Bounds without integrals for an oscillator with a non-polynomial term in four dimensions

(a) A particle in four dimensions has H = −∇² + V with V = r² − 4/(1 + r²) − 10/(1 + r²)² (ħ²/2m = 1). E₀ is its lowest energy with angular momentum ℓ = 2. Enclose E₀ between the extremes of local energies.
(b) As in (a), with V = 4r² − 4/(1 + r²) − 10/(1 + r²)².
(c) As in (a), with V = 9r² − 4/(1 + r²) − 10/(1 + r²)².

Bounds are rounded outwards (lower ones down, upper ones up). Gaps and percentages come from the rounded numbers as printed.

(a) Writing ψ = r²Yf(r), with Y a spherical harmonic, makes f a radial function in 8 dimensions, with ∇²f = f″ + 7f′/r and weight r⁷. Put y = 1/(1 + r²) ∈ (0, 1], so that y′ = −2ry², r² = 1/y − 1 and V = 1/y − 1 − 4y − 10y².

The positive function φ = exp(−∫W dr) has the local energy U = Hφ/φ = V + div W − W², where div W = W′ + 7W/r. Barta's inequality gives E₀ ≥ inf U. If φ has finite energy, its energy is an average of U, so E₀ ≤ sup U too.

With W = r(a + by), U = (1 − a²)/y + a² − 2ab + 8a − 1 + (2ab − b² + 6b − 4)y + (b² + 2b − 10)y², and inf U is largest near a = 0.886 and b = 1.63. For W = r(13/15 + 5y/3),
  div W = 104/15 + 10y + 10y²/3 and W² = 169/(225y) + 481/225 − y/9 − 25y²/9
  U = 56/(225y) + 854/225 + 55y/9 − 35y²/9
  y(U − 97/16) = 56/225 − 8161y/3600 + 55y²/9 − 35y³/9 = (y − 1/4)²(168551/43200 − 35y/9) + (11449/43200)(y − 59/428)² ≥ 0
so E₀ ≥ 97/16 > 6.062.

The same form can make sup U small instead. For W = r(1 + 6y/5),
  div W = 8 + 36y/5 + 12y²/5 and W² = 1/y + 7/5 − 24y/25 − 36y²/25
  U = 28/5 + 104y/25 − 154y²/25
  2521/400 − U = 281/400 − 104y/25 + 154y²/25 = (154/25)(y − 26/77)² + 1/6160 ≥ 0
so E₀ ≤ 2521/400 < 6.303. Here W → ∞ as r → ∞, so φ decays.

So 6.062 ≤ E₀ ≤ 6.303, a gap of 1.2% of the height above the bottom of the well (20.2). Numerically (uncertified) E₀ ≈ 6.2000. On the same scale the lower bound misses it by 0.68%, and the upper by 0.51%.

(b) Put y = 1/(1 + r²) ∈ (0, 1], so that y′ = −2ry², r² = 1/y − 1 and V = 4/y − 4 − 4y − 10y².

With W = r(a + by), U = (4 − a²)/y + a² − 2ab + 8a − 4 + (2ab − b² + 6b − 4)y + (b² + 2b − 10)y², and inf U is largest near a = 1.84 and b = 1.49. For W = r(37/20 + 3y/2),
  div W = 74/5 + 9y + 3y² and W² = 1369/(400y) + 851/400 − 33y/10 − 9y²/4
  U = 231/(400y) + 3469/400 + 83y/10 − 19y²/4
  y(U − 101/8) = 231/400 − 1581y/400 + 83y²/10 − 19y³/4 = (y − 1/3)²(77/15 − 19y/4) + (77/10800 − y/400) ≥ 0
so E₀ ≥ 101/8 = 12.625.

The same form can make sup U small instead. For W = r(2 + 9y/8),
  div W = 16 + 27y/4 + 9y²/4 and W² = 4/y + 1/2 − 207y/64 − 81y²/64
  U = 23/2 + 383y/64 − 415y²/64
  2577/200 − U = 277/200 − 383y/64 + 415y²/64 = (415/64)(y − 383/830)² + 2267/531200 ≥ 0
so E₀ ≤ 2577/200 = 12.885. Here W → ∞ as r → ∞, so φ decays.

So 12.625 ≤ E₀ ≤ 12.885, a gap of 0.97% of the height above the bottom of the well (26.8). Numerically (uncertified) E₀ ≈ 12.7581. On the same scale the lower bound misses it by 0.50%, and the upper by 0.47%.

(c) Put y = 1/(1 + r²) ∈ (0, 1], so that y′ = −2ry², r² = 1/y − 1 and V = 9/y − 9 − 4y − 10y².

With W = r(a + by), U = (9 − a²)/y + a² − 2ab + 8a − 9 + (2ab − b² + 6b − 4)y + (b² + 2b − 10)y², and inf U is largest near a = 2.82 and b = 1.37. For W = r(17/6 + 41y/30),
  div W = 68/3 + 41y/5 + 41y²/15 and W² = 289/(36y) − 17/60 − 1763y/300 − 1681y²/900
  U = 35/(36y) + 279/20 + 3023y/300 − 4859y²/900
  y(U − 293/15) = 35/36 − 67y/12 + 3023y²/300 − 4859y³/900 = (y − 5/12)²(30119/5400 − 4859y/900) + 121/31104 + 17y/8640 ≥ 0
so E₀ ≥ 293/15 > 19.533.

The same form can make sup U small instead. For W = r(3 + y),
  div W = 24 + 6y + 2y² and W² = 9/y − 3 − 5y − y²
  U = 18 + 7y − 7y²
  79/4 − U = 7/4 − 7y + 7y² = 7(y − 1/2)² ≥ 0
so E₀ ≤ 79/4 = 19.75. Here W → ∞ as r → ∞, so φ decays.

So 19.533 ≤ E₀ ≤ 19.750, a gap of 0.65% of the height above the bottom of the well (33.6). Numerically (uncertified) E₀ ≈ 19.6351. On the same scale the lower bound misses it by 0.30%, and the upper by 0.34%.